Temple and Schur bounds for Cu₃Fe₂ as a strip of 3 edge-sharing triangles

Sites 1, 5 are Fe³⁺ (s = 5/2); sites 2, 3, 4 are Cu²⁺ (s = 1/2). H = Σ J Sᵢ·Sⱼ over 7 bonds (model values, cm⁻¹):
J = 40 on 2–3, 3–4, 4–5
J = 35 on 1–2
J = 25 on 1–3, 3–5
J = 20 on 2–4
Bound E(S), the lowest energy of total spin S, and find the ground state's spin.

Bounds are rounded outwards (lower ones down, upper ones up), and the squared elements w and the terms of Schur's sum are rounded up. Errors and differences come from the printed numbers.

With S(…) summing spins, H is H₀ = 35 S₁·S₂ + 40 S₄·S₅ + 25 S(1,2,4,5)·S₃ plus V = 15 S₂·S₃ + 20 S₂·S₄ + 15 S₃·S₄. If S(1,2), S(4,5) and S(1,2,4,5) have spins a, b and c, H₀ has Kambe's levels ε = 17.5 a(a+1) + 20 b(b+1) − 12.5 c(c+1) + 12.5 S(S+1) − 365.625. Piece by piece,
  7.5 S(2,3,4)² ≥ 7.5×(1/2)×(3/2) = 5.625
  5 S₂·S₄ ≥ −5×(1/2)×(1/2 + 1) = −3.75
Pairs in several pieces get their full J: 15 + 5 = 20 on 2–4. Subtract the squares' s(s+1) terms, 22.5×0.75 = 16.875. So V ≥ 5.625 − 3.75 − 16.875 = −15.

By Weyl, a sector's nth level is at least its nth ε − 15; ρ is this bound for n = 2. Its first Kambe state has ⟨H⟩ = η ≥ E, where each bond of V adds J × projection factors × the dot product of the groups it joins. V's squared elements w to other states follow from 6j symbols, and only nonzero ones are listed. Temple gives E ≥ η − Σw/(ρ − η) if η < ρ. The Schur complement gives E ≥ L if L < ρ and Σ w/(ε − 15 − L) ≤ η − L.

S = 7/2, 8 multiplets: (a, b, c) = (2, 2, 4) at ε = −193.75, (2, 2, 3) at −93.75, (3, 2, 4) at −88.75, (2, 3, 4) at −73.75, …
  η = −193.75 + 15×(−1/12)×(−5/2) + 20×(−1/6)×(−1/6)×4 + 15×(−1/12)×(−5/2) = −3335/18, between −185.2778 and −185.2777, and ρ = −108.75.
  To (3, 2, 4) at −88.75: w = (3×15 + 4×20)²×25/10368 < 37.68
  To (2, 3, 4) at −73.75: w = (4×20 + 3×15)²×25/10368 < 37.68
  To (3, 2, 3) at 11.25: w = 15²×1/384 < 0.586
  To (2, 3, 3) at 26.25: w = 15²×1/384 < 0.586
  To (3, 3, 4) at 31.25: w = 20²×55/1296 < 16.98
  Temple: E ≥ −185.2778 − 93.512/76.5277 ≥ −186.500.
  Schur: L = −186.212 works, as 37.68/82.462 + 37.68/97.462 + 0.586/182.462 + 0.586/197.462 + 16.98/202.462 ≤ 0.457 + 0.3867 + 0.0033 + 0.003 + 0.0839 = 0.9339 ≤ 0.9342.

S = 5/2, 8 multiplets: (a, b, c) = (2, 2, 3) at ε = −181.25, (2, 2, 2) at −106.25, (3, 2, 3) at −76.25, (2, 3, 3) at −61.25, …
  η = −181.25 + 15×(−1/12)×(−2) + 0 + 15×(−1/12)×(−2) = −176.25, and ρ = −121.25.
  To (3, 2, 3) at −76.25: w = (15 + 20)²×1/24 < 51.05
  To (2, 3, 3) at −61.25: w = (20 + 15)²×1/24 < 51.05
  To (3, 2, 2) at −1.25: w = 15²×1/144 = 1.5625
  To (2, 3, 2) at 13.75: w = 15²×1/144 = 1.5625
  To (3, 3, 3) at 43.75: w = 20²×5/48 < 41.67
  Temple: E ≥ −176.25 − 146.895/55 ≥ −178.921.
  Schur: L = −177.566 works, as 51.05/86.316 + 51.05/101.316 + 1.5625/161.316 + 1.5625/176.316 + 41.67/206.316 ≤ 0.5915 + 0.5039 + 0.0097 + 0.0089 + 0.202 = 1.316 ≤ 1.316.

S = 3/2, 8 multiplets: (a, b, c) = (2, 2, 2) at ε = −168.75, (2, 2, 1) at −118.75, (3, 2, 2) at −63.75, (2, 3, 2) at −48.75, …
  η = −168.75 + 15×(−1/12)×(−3/2) + 20×(−1/6)×(−1/6)×(−3) + 15×(−1/12)×(−3/2) = −500/3, between −166.666667 and −166.666666, and ρ = −133.75.
  To (3, 2, 2) at −63.75: w = (3×15 + 2×20)²×1/144 < 50.1737
  To (2, 3, 2) at −48.75: w = (2×20 + 3×15)²×1/144 < 50.1737
  To (3, 2, 1) at −13.75: w = 15²×1/96 = 2.34375
  To (2, 3, 1) at 1.25: w = 15²×1/96 = 2.34375
  To (3, 3, 2) at 56.25: w = 20²×1/6 < 66.6667
  Temple: E ≥ −166.666667 − 171.7016/32.916666 ≥ −171.883.
  Schur: L = −168.06 works, as 50.1737/89.31 + 50.1737/104.31 + 2.34375/139.31 + 2.34375/154.31 + 66.6667/209.31 ≤ 0.561793 + 0.481006 + 0.016824 + 0.015189 + 0.318507 = 1.393319 ≤ 1.393333.

Diagonalization certifies −186.16291 ≤ E(7/2) ≤ −186.16290. Errors from that upper end, relative to η − E ≈ −185.2777 + 186.1629 = 0.8852, with Schur and Ritz keeping the lowest Kambe states exactly:
  Weyl: ≥ −208.75 (2552%)
  Temple: ≥ −186.500 (38%)
  1 state: ≥ −186.212 (5.5%), ≤ −185.2777 (100%)
  2 states: ≥ −186.212 (5.5%), ≤ −185.2777 (100%)
  3 states: ≥ −186.211 (5.4%), ≤ −185.678 (55%)
  5 states: ≥ −186.1681 (0.59%), ≤ −186.066 (11%)
  7 states: ≥ −186.16292 (<0.01%), ≤ −186.16290 (<0.01%)
Second-order perturbation theory, −185.2777 − 37.68/105 − 37.68/120 − 0.586/205 − 0.586/220 − 16.98/225 ≈ −186.032, is too high by 15% of η − E.

For other spins Weyl gives E(1/2) ≥ −171.25 from (2, 2, 1), E(9/2) ≥ −116.25 from (3, 2, 5), E(11/2) ≥ −8.75 from (3, 3, 6), and no less for the rest. So S = 7/2 is lowest, by between −177.566 + 186.1629 = 8.5969 and −176.25 + 186.16291 = 9.91291 cm⁻¹.